A moment hierarchy for spins 7/2 on a truncated tetrahedron with capped hexagons

All 16 sites have spin s = 7/2. H = Σ J Sᵢ·Sⱼ over 42 bonds:
J = 1 on the path 1–2–…–16, 1–3, 1–5, 1–6, 1–13, 2–10, 2–12, 2–13, 3–5, 3–10, 4–8, 4–9, 4–10, 5–7, 5–8, 6–13, 6–14, 7–14, 7–15, 8–15, 9–11, 9–15, 10–12, 11–15, 11–16, 12–16, 13–16, 14–16
It has 2.8×10¹⁴ states and 24 site symmetries. Enclose its ground-state energy E₀.

Bounds, including those in the coupled state's steps, are rounded outwards (lower ones down, upper ones up). Gaps and percentages come from the printed bounds.

Luttinger–Tisza. As a matrix, J + diag(μ) ⪰ 0 for μ = 2 on {1,2,3,4,6,7,8,9,11,12,14,16} and 2.4 on {5,10,13,15}. Then H + ½Σ μSᵢ² is a sum of squares, and E₀ ≥ −½Σ μ s(s+1) = −½(12×2×15.75 + 4×2.4×15.75) ≥ −264.60. With s² instead, unentangled states have ⟨H⟩ ≥ −205.80.

Or split H into solvable pieces and their symmetry images, and add up the minima. S(A) sums the spins on the sites A:
  0.25 S(1,2,3)² ≥ 0.25×(1/2)×(3/2) = 0.1875; likewise S(4,8,9)², S(6,7,14)² and S(11,12,16)²
  0.25 S(1,2,13)² ≥ 0.25×(1/2)×(3/2) = 0.1875 [12 images]
  0.25 S(1,5,6)² ≥ 0.25×(1/2)×(3/2) = 0.1875 [12 images]
Pairs in several pieces get their full J: 2×0.5 = 1 on 1–2, 1–5, 1–6 (and pairs equivalent by symmetry). Subtract the squares' s(s+1) terms, 21×15.75 = 330.75. So E₀ ≥ 4×0.1875 + 12×0.1875 + 12×0.1875 − 330.75 = −325.5. Luttinger–Tisza's optimum would make 0.25 S(1,5,6)² ≈ 0.16, below its minimum.

From above, couple spins of sizes a and b to c (a ⊗ b → c), step by step. In a coupled state Sᵢ acts as gᵢS(A) (projection theorem), with g = 1 at first. Joining A to B adds the energy K times the product S(A)·S(B), where K = Σ J gᵢgⱼ over the bonds between them:
  Align S(2,4) to 7: g = 1/2.
  Align S(3,12) to 7: g = 1/2.
  Align S(5,13) to 7: g = 1/2.
  Align S(7,9,16) to 21/2: g = 1/3.
  Align S(8,11,14) to 21/2: g = 1/3.
  S(2,4) with S(3,12), 7 ⊗ 7 → 9: product (90 − 56 − 56)/2 = −11, K = 3×1×(1/2)×(1/2) = 0.75, energy −8.25; g scales by 1/2 and 1/2.
  S(2,3,4,12) with S₁₀, 9 ⊗ 7/2 → 11/2: product (35.75 − 90 − 15.75)/2 = −35, K = 4×1×(1/4) = 1, energy −35; g scales by (90 − 35)/35.75 = 20/13 and −7/13.
  S(2,3,4,10,12) with S₆, 11/2 ⊗ 7/2 → 9: product (90 − 35.75 − 15.75)/2 = 19.25, K = 0, energy 0; g scales by (35.75 + 19.25)/90 = 11/18 and 7/18.
  S(2,3,4,6,10,12) with S(5,13), 9 ⊗ 7 → 6: product (42 − 90 − 56)/2 = −52, K = 4×1×(55/234)×(1/2) + 2×1×(7/18)×(1/2) = 67/78, energy −134/3; g scales by (90 − 52)/42 = 19/21 and 2/21.
  S(7,9,16) with S(8,11,14), 21/2 ⊗ 21/2 → 6: product (42 − 120.75 − 120.75)/2 = −99.75, K = 6×1×(1/3)×(1/3) = 2/3, energy −66.5; g scales by 1/2 and 1/2.
  S(7,8,9,11,14,16) with S₁₅, 6 ⊗ 7/2 → 5/2: product (8.75 − 42 − 15.75)/2 = −24.5, K = 6×1×(1/6) = 1, energy −24.5; g scales by (42 − 24.5)/8.75 = 2 and −1.
  S₁ with S(7,8,9,11,14,15,16), 7/2 ⊗ 5/2 → 6: product (42 − 15.75 − 8.75)/2 = 8.75, K = 0, energy 0; g scales by (15.75 + 8.75)/42 = 7/12 and 5/12.
  S(1,7,8,9,11,14,15,16) with S(2…6,10,12,13), 6 ⊗ 6 → 0: product (0 − 42 − 42)/2 = −42, K > 0.66853, energy < −28.078.
So E₀ ≤ −8.25 − 35 − 134/3 − 66.5 − 24.5 − 28.078 < −206.99, with S = 0.

Matrix-product states of spin 1 keeping 10, 30, 100 and 300 multiplets (120 s) certify E₀ ≤ −212.66, −222.47, −226.41 and −227.94. From below, minimize ⟨H⟩ over moments that obey ⟨O†O⟩ ≥ 0 for O in a growing span of operators, and two commutator conditions that any ground state meets. Quadratics are Sᵢ·Sⱼ, Sᵢ×Sⱼ and the symmetric traceless tensors SᵢᵃSⱼᵇ (also with i = j). Gaps are relative to the best trial energy, −227.94:
  the identity and the 16 spins, which is Luttinger–Tisza with the best μ (9 moments, <0.1 s): E₀ ≥ −264.60, gap 16%
  + quadratics on the 42 bonds (149 moments, 0.2 s): E₀ ≥ −239.03, gap 4.9%
  + quadratics on 96 pairs within distance 2 (350 moments, 0.6 s): E₀ ≥ −237.06, gap 4.0%
  + quadratics on all 120 pairs (357 moments, 0.9 s): E₀ ≥ −236.80, gap 3.9%
  + ⟨[H, Sᵢ·Sⱼ×Sₖ]⟩ = 0 (357 moments, 0.8 s): E₀ ≥ −236.52, gap 3.8%
  + ⟨[O†, [H, O]]⟩ ≥ 0 (357 moments, 3 s): E₀ ≥ −236.00, gap 3.5%
  + Sᵢ(Sⱼ·Sₖ) and Sᵢ·Sⱼ×Sₖ on connected sites (4109 moments, 44 s): E₀ ≥ −233.01, gap 2.2%
So −14.564 ≤ E₀/16 ≤ −14.246. Entanglement gains at least −205.8 + 227.94 = 22.14, and the enclosure's width, 5.07, is 23% of that.

The quadratics gain 27.8 in reaching −236.80. That bound falls to −243.07 (23% of the gain lost) without Sᵢ·Sⱼ, falls to −263.61 (96% of the gain lost) without Sᵢ×Sⱼ and barely changes without the tensors.

Uncertified mean ⟨Sᵢ·Sⱼ⟩ in the last relaxation (trial state in brackets), for 108 of the 120 pairs:
  distance 1: −4.61 (−4.87) on 12 pairs like 1–2, −5.20 (−4.99) on 24 pairs like 1–5, −8.82 (−8.31) on 6 pairs like 1–6
  distance 2: 5.95 (5.32) on 24 pairs like 1–4, −2.04 (−1.60) on 12 pairs like 1–8, −1.96 (−1.30) on 12 pairs like 1–10, 9.12 (8.53) on 6 pairs like 5–10
  distance 3: 0.52 (0.08) on 12 pairs like 1–9
The pieces' gap of 43% arises as the trial state's unrounded correlations give 0.25 S(1,2,3)² ≈ 4.5 against 0.1875, 0.25 S(1,2,13)² ≈ 4.4 against 0.1875 and 0.25 S(1,5,6)² ≈ 2.7 against 0.1875.

With ⟨H⟩ at most the trial energy, quadratics and commutators certify that in any ground state ⟨Sᵢ·Sⱼ⟩, averaged over the 12 pairs like 1–2, is in [−7.15, −1.98], out of [−15.75, 12.25]. Likewise S(S+1) ≤ 70.2, so the total spin is at most 7.